Lowest level of a dodecomino with hard, attractive and free walls

· · A · · · ·
B C D E F G H
I J K L · · ·

In the union of these 12 unit squares, a particle has the energy ∫|∇ψ|² + ∮αψ², so that ∂ψ/∂n + αψ = 0 on the boundary. Here α = 0 (free, or Neumann) along the left of BI and the bottom of IJKL; α = −1.5 along the left of A and the right of A; and α = ∞ (hard, ψ = 0) on every other wall. Bound the lowest eigenvalue λ, in the continuum, and decide its sign. Also bound s = ∫ψ² over the walls with α = −1.5, for the normalized ground state.

Bounds are rounded outwards (lower ones down, upper ones up). Gaps and the bounds on s come from the printed numbers.

Along a straight run of squares, the energy per unit probability is at least the lowest level of an interval with the same length and end coefficients.

direction | runs | length | α at the ends | level ≥
along x | A | 1 | −1.5, −1.5 | −3.922
along x | BCDEFGH | 7 | 0, ∞ | 0.050
along x | IJKL | 4 | 0, ∞ | 0.154
along y | ADK | 3 | 0, ∞ | 0.274
along y | BI, CJ, EL | 2 | 0, ∞ | 0.616
along y | F, G, H | 1 | ∞, ∞ | 9.869

No square's two runs are cheaper than A's, so slicing gives λ ≥ −3.648.

From above, try a piecewise bilinear ψ with these corner values:

 ·  ·  0  0  ·  ·  ·  ·
 0  0  0  0  0  0  0  0
13 12  9  5  0  0  0  0
18 17 13  7  0  ·  ·  ·

Summed over A to L, ∫|∇ψ|² = (0 + 940 + 684 + 334 + 100 + 0 + 0 + 0 + 156 + 196 + 208 + 226)/6 = 474 and ∫ψ² = (0 + 1876 + 1332 + 604 + 100 + 0 + 0 + 0 + 8178 + 5950 + 2704 + 436)/36 = 1765/3. The integral of ψ² is 0 where α = −1.5. So λ ≤ 1422/1765 ≤ 0.8057.

Hersch's method gives each shared edge its own number p, and adds p∫ψ² over that edge to the energy on one side and −p∫ψ² on the other, which changes nothing in total. Each square then separates into intervals with these Robin coefficients at their ends (α at walls), and λ is at least the lowest square's level. The table gives each interval's two coefficients and its ground state, with rounded constants and coordinates measured within the square, and adds up the exact levels, each rounded down.

square | x ends: ground state | y ends: ground state | level ≥
A | (−1.5, −1.5): cosh(1.98x − 0.99) | (1.2, ∞): sin(2.09(1−y)) | −3.922 + 4.375 = 0.453
B | (0, −0.1): cosh(0.322x) | (−0.8, ∞): sin(0.759(1−y)) | −0.104 + 0.576 = 0.472
C | (0.1, −1.2): cosh(1.35x + 0.074) | (−0.1, ∞): sin(1.50(1−y)) | −1.818 + 2.263 = 0.445
D | (1.2, 1.7): cos(1.51x − 0.67) | (0, −1.2): cosh(1.37y) | 2.291 − 1.869 = 0.422
E | (−1.7, 3): sinh(1.67(1−x) + 0.63) | (0.5, ∞): sin(1.84(1−y)) | −2.775 + 3.373 = 0.598
F | (−3, 3): exp(−3x) | (∞, ∞): sin(πy) | −9.000 + 9.869 = 0.869
G | (−3, 3): exp(−3x) | (∞, ∞): sin(πy) | −9.000 + 9.869 = 0.869
H | (−3, ∞): sinh(2.98(1−x)) | (∞, ∞): sin(πy) | −8.909 + 9.869 = 0.960
I | (0, −0.2): cosh(0.463x) | (0, 0.8): cos(0.791y) | −0.215 + 0.625 = 0.410
J | (0.2, 0.1): cos(0.539x − 0.36) | (0, 0.1): cos(0.311y) | 0.290 + 0.096 = 0.386
K | (−0.1, 0.6): cos(0.613x + 0.16) | (0, 0): 1 | 0.375
L | (−0.6, ∞): sin(1.05(1−x)) | (0, −0.5): cosh(0.772y) | 1.108 − 0.596 = 0.512

Hence λ ≥ 0.375, set by K. Subdividing tightens this. Each row below uses the optimal p on its grid for the lower bound, and Rayleigh–Ritz with piecewise biquadratic functions for the upper one. The best trial state's kinetic energy is 0.793. Graded parts grow as 1:3:5:… from both ends.

parts per side | numbers p | functions | lower | upper | gap/kinetic energy | time
1 | 14 | 42 | 0.432 | 0.750 | 40% | 9 ms
2 equal | 76 | 182 | 0.549 | 0.743 | 24% | 20 ms
4 graded | 344 | 750 | 0.679 | 0.733 | 6.8% | 50 ms
8 graded | 1456 | 3038 | 0.707 | 0.727 | 2.5% | 0.2 s
16 graded | 5984 | 12222 | 0.7170 | 0.7244 | 0.93% | 0.9 s

The attraction is too weak to pull λ below zero, which the printed certificate is the first to prove.

If α = −1.5 is changed to β, the old ground state shows that the new level is at most 0.7244 + (β + 1.5)s.

β | lower | upper | hence
−2.25 | −0.201 | 0.036 | s ≤ 1.24
−1.65 | 0.699 | 0.717 | s ≤ 0.170
−1.35 | 0.7224 | 0.7304 | nothing
−0.75 | 0.7355 | 0.7396 | s ≥ 0.0148

The best biquadratic trial state has s = 0.0457, with 52.2% along the left of A and 47.8% along the right of A.